A ground-state mean from energy bounds: the XXZ model on an open chain of three sites

Each site has a spin ½ with Pauli matrices X, Y, Z, and a string is a product of these. Enclose ⟨O⟩ in any ground state, for
  (a) H = 2X₁X₂ + 2Y₁Y₂ + 2X₂X₃ + 2Y₂Y₃ + 3Z₁Z₂ + 3Z₂Z₃
    O = −X₁X₂ − X₂X₃
  (b) H = 2X₁X₂ + 2Y₁Y₂ + 2X₂X₃ + 2Y₂Y₃ + Z₁Z₂ + Z₂Z₃
    O = −Z₁Z₂ − Z₂Z₃
  (c) H = 2X₁X₂ + 2Y₁Y₂ + 2X₂X₃ + 2Y₂Y₃ + 3Z₁Z₂ + 3Z₂Z₃
    O = −Z₁Z₂ − Z₂Z₃

Bounds are rounded outwards (lower ones down, upper ones up). Percentages come from the rounded numbers as printed.

(a) For an upper bound, take the state (unnormalized, with Z = 1 on ↑):
  2|↑↓↓⟩ − 5|↓↑↓⟩ + 2|↓↓↑⟩ on sites 1, 2 and 3, with ⟨X₁X₂⟩ = ⟨Y₁Y₂⟩ = ⟨X₂X₃⟩ = ⟨Y₂Y₃⟩ = −20/33, ⟨Z₁Z₂⟩ = ⟨Z₂Z₃⟩ = −25/33
This gives ⟨H⟩ = 2·(−20/33) + 2·(−20/33) + 2·(−20/33) + 2·(−20/33) + 3·(−25/33) + 3·(−25/33) = −310/33 ≤ −9.3939.

If K = H + λO has ⟨K⟩ ≥ L in every state, then in a ground state λ⟨O⟩ is at least L minus the trial energy.

For λ = 2, K = 2Y₁Y₂ + 2Y₂Y₃ + 3Z₁Z₂ + 3Z₂Z₃. On any set of mutually anticommuting strings P, Σ⟨P⟩² ≤ 1, because the operator Σ⟨P⟩P has the mean Σ⟨P⟩² and squares to that same number. These inequalities can be added with weights. The weighted sets
  1 × {Y₁Y₂, Z₂Z₃}
  1 × {Y₂Y₃, Z₁Z₂}
add up to ⟨Y₁Y₂⟩² + ⟨Y₂Y₃⟩² + ⟨Z₁Z₂⟩² + ⟨Z₂Z₃⟩² ≤ 2. By Cauchy–Schwarz, with each squared coupling divided by its coefficient in that sum,
  ⟨K⟩² ≤ 2·(4 + 4 + 9 + 9) = 52,
so ⟨O⟩ ≥ (−√52 + 9.3939)/2 ≥ 1.091.

For λ = −4, K = 6X₁X₂ + 2Y₁Y₂ + 6X₂X₃ + 2Y₂Y₃ + 3Z₁Z₂ + 3Z₂Z₃. The weighted sets
  2 × {Y₁Y₂, X₂X₃}
  3 × {X₂X₃, Z₁Z₂}
  3 × {X₁X₂, Z₂Z₃}
  2 × {X₁X₂, Y₂Y₃}
add up to 5⟨X₁X₂⟩² + 2⟨Y₁Y₂⟩² + 5⟨X₂X₃⟩² + 2⟨Y₂Y₃⟩² + 3⟨Z₁Z₂⟩² + 3⟨Z₂Z₃⟩² ≤ 10. By Cauchy–Schwarz,
  ⟨K⟩² ≤ 10·(36/5 + 4/2 + 36/5 + 4/2 + 9/3 + 9/3) = 244,
so ⟨O⟩ ≤ (√244 − 9.3939)/4 ≤ 1.557.

Hence 1.091 ≤ ⟨O⟩ ≤ 1.557, which is 12% of [−2, 2]. Numerically (uncertified) ⟨O⟩ ≈ 1.249.

(b) For an upper bound, take the state:
  3|↑↓↓⟩ − 5|↓↑↓⟩ + 3|↓↓↑⟩ on sites 1, 2 and 3, with ⟨X₁X₂⟩ = ⟨Y₁Y₂⟩ = ⟨X₂X₃⟩ = ⟨Y₂Y₃⟩ = −30/43, ⟨Z₁Z₂⟩ = ⟨Z₂Z₃⟩ = −25/43
This gives ⟨H⟩ = 2·(−30/43) + 2·(−30/43) + 2·(−30/43) + 2·(−30/43) − 25/43 − 25/43 = −290/43 ≤ −6.7441.

For λ = 1, K = 2X₁X₂ + 2Y₁Y₂ + 2X₂X₃ + 2Y₂Y₃. The weighted sets
  1 × {Y₁Y₂, X₂X₃}
  1 × {X₁X₂, Y₂Y₃}
add up to ⟨X₁X₂⟩² + ⟨Y₁Y₂⟩² + ⟨X₂X₃⟩² + ⟨Y₂Y₃⟩² ≤ 2. By Cauchy–Schwarz,
  ⟨K⟩² ≤ 2·(4 + 4 + 4 + 4) = 32,
so ⟨O⟩ ≥ (−√32 + 6.7441) ≥ 1.087.

For λ = −4, K = 2X₁X₂ + 2Y₁Y₂ + 2X₂X₃ + 2Y₂Y₃ + 5Z₁Z₂ + 5Z₂Z₃. The weighted sets
  1 × {X₂X₃, Z₁Z₂}
  1 × {X₁X₂, Z₂Z₃}
  1 × {Y₁Y₂, Z₂Z₃}
  1 × {Y₂Y₃, Z₁Z₂}
add up to ⟨X₁X₂⟩² + ⟨Y₁Y₂⟩² + ⟨X₂X₃⟩² + ⟨Y₂Y₃⟩² + 2⟨Z₁Z₂⟩² + 2⟨Z₂Z₃⟩² ≤ 4. By Cauchy–Schwarz,
  ⟨K⟩² ≤ 4·(4 + 4 + 4 + 4 + 25/2 + 25/2) = 164,
so ⟨O⟩ ≤ (√164 − 6.7441)/4 ≤ 1.516.

Hence 1.087 ≤ ⟨O⟩ ≤ 1.516, which is 11% of [−2, 2]. Numerically ⟨O⟩ ≈ 1.174.

(c) For an upper bound, take the state:
  2|↑↓↓⟩ − 5|↓↑↓⟩ + 2|↓↓↑⟩ on sites 1, 2 and 3, with ⟨X₁X₂⟩ = ⟨Y₁Y₂⟩ = ⟨X₂X₃⟩ = ⟨Y₂Y₃⟩ = −20/33, ⟨Z₁Z₂⟩ = ⟨Z₂Z₃⟩ = −25/33
This gives ⟨H⟩ = 2·(−20/33) + 2·(−20/33) + 2·(−20/33) + 2·(−20/33) + 3·(−25/33) + 3·(−25/33) = −310/33 ≤ −9.3939.

For λ = 3, K = 2X₁X₂ + 2Y₁Y₂ + 2X₂X₃ + 2Y₂Y₃. The weighted sets
  1 × {Y₁Y₂, X₂X₃}
  1 × {X₁X₂, Y₂Y₃}
add up to ⟨X₁X₂⟩² + ⟨Y₁Y₂⟩² + ⟨X₂X₃⟩² + ⟨Y₂Y₃⟩² ≤ 2. By Cauchy–Schwarz,
  ⟨K⟩² ≤ 2·(4 + 4 + 4 + 4) = 32,
so ⟨O⟩ ≥ (−√32 + 9.3939)/3 ≥ 1.245.

For λ = −3, K = 2X₁X₂ + 2Y₁Y₂ + 2X₂X₃ + 2Y₂Y₃ + 6Z₁Z₂ + 6Z₂Z₃. The weighted sets
  1 × {X₂X₃, Z₁Z₂}
  1 × {X₁X₂, Z₂Z₃}
  1 × {Y₁Y₂, Z₂Z₃}
  1 × {Y₂Y₃, Z₁Z₂}
add up to ⟨X₁X₂⟩² + ⟨Y₁Y₂⟩² + ⟨X₂X₃⟩² + ⟨Y₂Y₃⟩² + 2⟨Z₁Z₂⟩² + 2⟨Z₂Z₃⟩² ≤ 4. By Cauchy–Schwarz,
  ⟨K⟩² ≤ 4·(4 + 4 + 4 + 4 + 36/2 + 36/2) = 208,
so ⟨O⟩ ≤ (√208 − 9.3939)/3 ≤ 1.677.

Hence 1.245 ≤ ⟨O⟩ ≤ 1.677, which is 11% of [−2, 2]. Numerically ⟨O⟩ ≈ 1.469.